The best order of 6 unequal parallel dipoles in a linear harmonic trap

6 classical particles move on the x axis: 4 of kind A (moment q = 1, trap energy 0.5x²) and 2 of kind B (moment q = 4, trap energy 1.5x²). A pair at distance r adds qq′/r³. Find the order in the ground state, and enclose its energy E₀.

Bounds, including the cost of other orders, are rounded outwards (lower ones down, upper ones up), and the closest rival's energy down and its slack up. Percentages come from the printed bounds.

Clusters first. Write each trap energy as kx²/2. The k total 10, so Lagrange's identity bounds the trap energy below by Σ_pairs kk′r²/20, and each pair can be minimized alone.
pair | number | energy | best r | minimum
AA | 6 | (1/20)r² + 1/r³ | 1.974 | 0.3248
AB | 8 | (3/20)r² + 4/r³ | 2.091 | 1.0934
BB | 1 | (9/20)r² + 16/r³ | 2.215 | 3.6801
So E₀ ≥ 14.37. The sum of a triple's three such pair energies has the minimum (certified as below) AAA 1.287 (×4), ABA 2.989 (×12), ABB 7.177 (×4). Each pair lies in 4 triples, and dividing the total by 4 gives E₀ ≥ 17.43. The 15 clusters of 4, divided by 6, give 20.63. The 6 clusters of 5, divided by 4, give 23.76.

In a fixed order each pair energy is convex in x′ − x, so it lies above its tangent at trial positions, a constant force 3qq′/r⁴. The particles then decouple. With G the net force on one from the others, minimizing kx²/2 − Gx gives E ≥ E_trial − Σ (kx − G)²/(2k) for that whole order. Take AABBAA at −3.11, −2.08, −0.81, 0.81, 2.08, 3.11. For each later particle, a row gives the distance, the pair energy and the force on that particle.
A₁ | 1.03, 0.915, 2.665 | 2.3, 0.329, 0.429 | 3.92, 0.066, 0.051 | 5.19, 0.007, 0.004 | 6.22, 0.004, 0.002
A₂ | 1.27, 1.953, 4.613 | 2.89, 0.166, 0.172 | 4.16, 0.014, 0.01 | 5.19, 0.007, 0.004
B₃ | 1.62, 3.763, 6.969 | 2.89, 0.166, 0.172 | 3.92, 0.066, 0.051
B₄ | 1.27, 1.953, 4.613 | 2.3, 0.329, 0.429
A₅ | 1.03, 0.915, 2.665
particle | G | kx | slack
A₁ | −3.151 | −3.11 | 0.00084
A₂ | −2.134 | −2.08 | 0.0015
B₃ | −2.15 | −2.43 | 0.013
B₄ | 2.15 | 2.43 | 0.013
A₅ | 2.134 | 2.08 | 0.0015
A₆ | 3.151 | 3.11 | 0.00084
The rows' pair energies sum to 1.321 + 2.14 + 3.995 + 2.282 + 0.915, and the trap adds 15.967. The minimum for AABBAA is therefore in [26.589, 26.621].

trial for AABBAA | lower | upper | gap/E₀
equal spacing 1.2 from −3, matched to the equilibrium | −62 | 30 | 346%
equilibrium rounded to 0.1 | 25.89 | 26.64 | 2.8%
equilibrium rounded to 0.01 | 26.589 | 26.621 | 0.12%
equilibrium rounded to 0.001 | 26.6184634 | 26.6184722 | 3.3×10⁻⁵%
Measured from the final upper bound, the cluster bounds leave 46%, 35%, 22% and 11%.

The closest rival, AABABA, taken at −3.15, −2.13, −0.86, 0.33, 1.52, 2.96, has the unbalanced forces −0.106, 0.135, 0.093, −0.29, 0.222, −0.044, so it can't go below its energy less its slack, 27.092 − 0.068 = 27.024. Certifying all 9 orders (up to reflection) at their equilibria, in interval arithmetic, took 0.02 s.
rank | order | spacings | E, at least
1 | AABBAA | 1.03, 1.28, 1.61, 1.28, 1.03 | 26.6184718
2 | AABABA | 1.03, 1.27, 1.18, 1.20, 1.43 | 27.091
3 | AAABBA | 1.01, 0.91, 1.20, 1.62, 1.44 | 27.191
4 | ABAABA | 1.43, 1.17, 0.84, 1.17, 1.43 | 28.03
5 | AAABAB | 1.01, 0.90, 1.19, 1.19, 1.24 | 28.32
6 | AABAAB | 1.02, 1.26, 1.15, 0.84, 1.21 | 28.68
7 | AAAABB | 1.00, 0.88, 0.85, 1.16, 1.67 | 28.93
8 | ABAAAB | 1.42, 1.16, 0.82, 0.83, 1.19 | 29.77
9 | BAAAAB | 1.18, 0.82, 0.80, 0.82, 1.18 | 31.59
The first equilibrium's energy is at most 26.6184719. So 26.6184718 ≤ E₀ ≤ 26.6184719, and the ground state is AABBAA. Any inequivalent order costs at least 0.47 more, about 1.8% of E₀.